The Hartree–Fock weight in phthalimide, from energy moments

Phthalimide, C₈H₅NO₂, has the SMILES O=C1NC(=O)c2ccccc12, whose order numbers its heavy atoms. It is held planar, with these (y, z) in Å and their images under y → −y: O1 (−2.31, −2.11), C2 (−1.17, −1.68), N3 (0, −2.45), C6 (0.70, −0.26), C7 (1.42, 0.92), C8 (0.70, 2.12). Hydrogens lie on the outer bisectors, with N–H = 1.01 Å and C–H = 1.09 Å. Ĥ is the Coulomb Hamiltonian of 8 of its 12 valence π electrons (68 electrons in all are frozen) in 8 orbitals: π₃² π₄² π₅² π₆² of Hartree–Fock (RHF) in 6-31G, and the lowest 4 of the 5 virtual π combinations closest to the STO-3G space. Its rounded integrals define a finite-basis problem, not the continuum one. Energies are in mEh, with totals counted from E(RHF) = −509.859 Eh. The Fock levels are π₃ −532, π₄ −430 (48% on N3), π₅ −376 (25% each on C8 and C9), π₆ −375 (31% each on C10 and C7), π₇ 99 (15% each on C2 and C4), π₈ 172 (29% each on C10 and C7), π₉ 260 (22% each on C8 and C9) and π₁₀ 310 (25% each on C2 and C4). Percentages are uncertified weights of orbitals on atoms and, below, of vectors in excitations i → a of the RHF determinant (only the largest are listed).

ψ is the lowest of 900 ¹A₁ states (in C₂v), with energy E₀. Bound w = |⟨Φ|ψ⟩|², for the RHF determinant Φ, from its Lanczos coefficients a_k (diagonal) and b_k, which encode its energy moments, and a sharp floor under the second level. Bounds are rounded outwards. Widths are taken from the printed bounds; other table entries, intermediate steps and diagnostics use unrounded values.

As exceptions, (V/D)², the share of the variance and the share of the slack come from the printed numbers.

The second ¹A₁ level (59% π₆ → π₇), rounded down, is β = 200. A verified Cholesky factorization of Ĥ − β plus a rank-one term proves that only ψ lies below it (this step needs the whole matrix, and is not timed below). So w is Φ's whole weight below 200. These are the heaviest excitations in ψ, each with the norm V and mean energy D of its part of ĤΦ, and the first-order weight (V/D)² (all uncertified):
excitation | coupling V | energy D | (V/D)² | weight in ψ
π₆² → π₈² | 69 | 653 | 0.011 | 0.011
π₅ π₆ → π₇ π₈ | 64 | 679 | 0.0089 | 0.0098
π₅² → π₇ π₉ | 50 | 809 | 0.0038 | 0.0062
π₅ π₆ → π₈ π₉ | 62 | 813 | 0.0058 | 0.0059
π₅² → π₇² | 39 | 643 | 0.0037 | 0.0048

Their V² make up 39% of the variance, b₁² = 207.98². With a₁ = 0, Cantelli's inequality gives w ≥ 200²/(200² + 207.98²) ≈ 0.480. Next, a₂ = 890.33, so the Ritz values are 445.165 ∓ √(445.165² + 207.98²) = −46.19 and 936.52. As E₀ is below the first, averaging (Ĥ − 936.52)² in Φ gives w ≤ (207.98² + 936.52²)/982.71² ≈ 0.953 (Gauss). For the other side, the pivots of the Lanczos matrix minus β start from d₁ = −200, with d₂ = 890.33 − 200 + 207.98²/200 = 906.6. Closing the chain with a* = β + b₂²/d₂ = 200 + 367.06²/906.6 = 348.6 makes β an eigenvalue, with the levels −68.1, 200 and 1107 (Gauss–Radau) and the lowest eigenvector (1, −0.3275, 0.2884). No spectrum with these moments has less weight below β (Chebyshev–Markov–Stieltjes), so w ≥ 1/(1 + 0.3275² + 0.2884²) ≈ 0.840.

Repeating this for 8 steps (10 ms to find a_k and b_k), the lowest levels also enclose E₀ (Lehmann, Ritz). The last column uses the uncertified w = 0.93167:
k | a_k | b_k | d_k | a* | E₀ ≥ | E₀ ≤ | w ≥ | w ≤ | width/(1 − w)
1 | 0 | 208 | −200 | −16 | −216.3 | 0 | 0.480 | 1 | 7.6
2 | 890 | 367 | 907 | 349 | −68.2 | −46.1 | 0.840 | 0.953 | 1.7
3 | 1320 | 613 | 971 | 587 | −55.8 | −51.2 | 0.907 | 0.939 | 0.47
4 | 1606 | 705 | 1019 | 689 | −53.6 | −52.4 | 0.9242 | 0.9338 | 0.14
5 | 1960 | 749 | 1272 | 641 | −52.92 | −52.67 | 0.9297 | 0.9323 | 0.038
6 | 1925 | 790 | 1284 | 686 | −52.785 | −52.728 | 0.93117 | 0.93183 | 0.0097
7 | 2014 | 944 | 1329 | 871 | −52.757 | −52.740 | 0.93151 | 0.93172 | 0.0031
8 | 2269 | 924 | 1398 | 811 | −52.7483 | −52.7440 | 0.931620 | 0.931683 | 0.00092

At k = 3, 77% of the slack is in the lower bound, whose spectrum puts 0.046 at 200. The true second level has 4.1×10⁻⁶, and the heaviest excited levels have 0.012 at 454 (35% π₅² → π₇²), 0.0077 at 546 (27% π₆² → π₈²) and 0.0049 at 613 (20% π₅ π₆ → π₈ π₉), uncertified. Lowering β to 74 or −2 would leave w ≥ 0.844 or 0.575. Knowing E₀ = −52.75 would give Eckart's w ≥ 200/252.75 ≈ 0.791, and Gordon's w ≤ 1/(1 + (52.75/207.98)²) ≈ 0.940, and then [0.916, 0.934] at k = 2, [0.9283, 0.9320] at k = 3 and [0.93089, 0.93174] at k = 4.